Energy bounds for the spin-½ Heisenberg chain with bonds from the substitution A → AB, B → BABB

An infinite chain has spins Sₙ of length ½ (ħ = 1). A bond of type A adds Sₙ·Sₙ₊₁ to H, and one of type B adds 0.75 Sₙ·Sₙ₊₁. The letters are those of the infinite word that A → AB, B → BABB generates. Bound the ground-state energy per site, e.

Bounds are rounded outwards (lower ones down, upper ones up). Gaps come from the printed bounds.

The word begins ABBABBBABBABBABBBABBBABB. The letter counts transform by [[1, 1], [1, 3]], with leading eigenvalue 2 + √2, so A and B have frequencies (2 − √2)/2 and √2/2. Counting longer words in the substituted ones gives theirs likewise. Share each term equally among the windows of three spins that hold it. H is the sum of the windows' operators, so e is at least the mean of their lowest levels.

bonds | frequency | operator | lowest level
AB | (2 − √2)/2 | 0.5 S₁·S₂ + 0.375 S₂·S₃ | −(7 + 2√13)/32 ≈ −0.4441
BA | (2 − √2)/2 | 0.375 S₁·S₂ + 0.5 S₂·S₃ | −(7 + 2√13)/32 ≈ −0.4441
BB | −1 + √2 | 0.375 S₁·S₂ + 0.375 S₂·S₃ | −0.375

So e ≥ −0.4155.

On five spins equal shares give −0.4003. Shares may depend on the word, if they still add up along the chain. These optimized and rounded ones do better:

bonds | frequency | operator | lowest level
ABBA | 3 − 2√2 | 0.1 S₁·S₂ + 0.18 S₂·S₃ + 0.16 S₃·S₄ + 0.1 S₄·S₅ | −0.2530
ABBB | (−4 + 3√2)/2 | 0.1 S₁·S₂ + 0.2 S₂·S₃ + 0.24 S₃·S₄ + 0.11 S₄·S₅ | −0.3045
BABB | (2 − √2)/2 | 0.18 S₁·S₂ + 0.4 S₂·S₃ + 0.28 S₃·S₄ + 0.13 S₄·S₅ | −0.4658
BBAB | (2 − √2)/2 | 0.12 S₁·S₂ + 0.28 S₂·S₃ + 0.4 S₃·S₄ + 0.17 S₄·S₅ | −0.4568
BBBA | (−4 + 3√2)/2 | 0.1 S₁·S₂ + 0.26 S₂·S₃ + 0.18 S₃·S₄ + 0.1 S₄·S₅ | −0.3048

So e ≥ −0.3876.

From above, cut the chain into blocks in symmetrized ground states, so that cut bonds average to zero. For example, open blocks have ground energies −0.750 for A, −0.563 for B, −1.385 for ABB, −1.286 for BAB and −1.212 for BBB. Optimized cuts give e ≤ −0.320 for blocks of up to 2 spins, −0.342 for 4, −0.352 for 6, −0.357 for 8, −0.359 for 10, −0.361 for 12 and −0.362 for 14. With up to six, the main blocks are BABBA (30% of the spins), ABBAB (21%) and BBABB (21%). After 5 substitutions A and B become blocks of 232 and 560 spins that tile the chain with the frequencies of A and B. On them, matrix-product states of bond dimension 16 have energies of at most −85.50 and −206.64, so the mean energy over the mean length gives e ≤ −0.3689.

In the optimized lower bounds below, each window may pass to the next any operator on their common spins, which can beat the shares printed above. A gap is the distance to −0.3689, as a fraction of |e| ≈ 0.3689.

spins | words | equal shares | gap | optimized | gap | time
3 | 3 | −0.4155 | 13% | −0.4155 | 13% | 0.05 s
4 | 4 | −0.446 | 21% | −0.414 | 12% | 0.09 s
5 | 5 | −0.4003 | 8.5% | −0.387 | 4.9% | 0.2 s
6 | 6 | −0.413 | 12% | −0.387 | 4.9% | 0.4 s
7 | 7 | −0.393 | 6.5% | −0.37811 | 2.5% | 0.6 s
8 | 9 | −0.400 | 8.4% | −0.3780 | 2.5% | 2 s

Hence −0.3780 ≤ e ≤ −0.3689. The lower bound comes from the optimized windows of eight spins in this table, by a separate certificate that is not printed.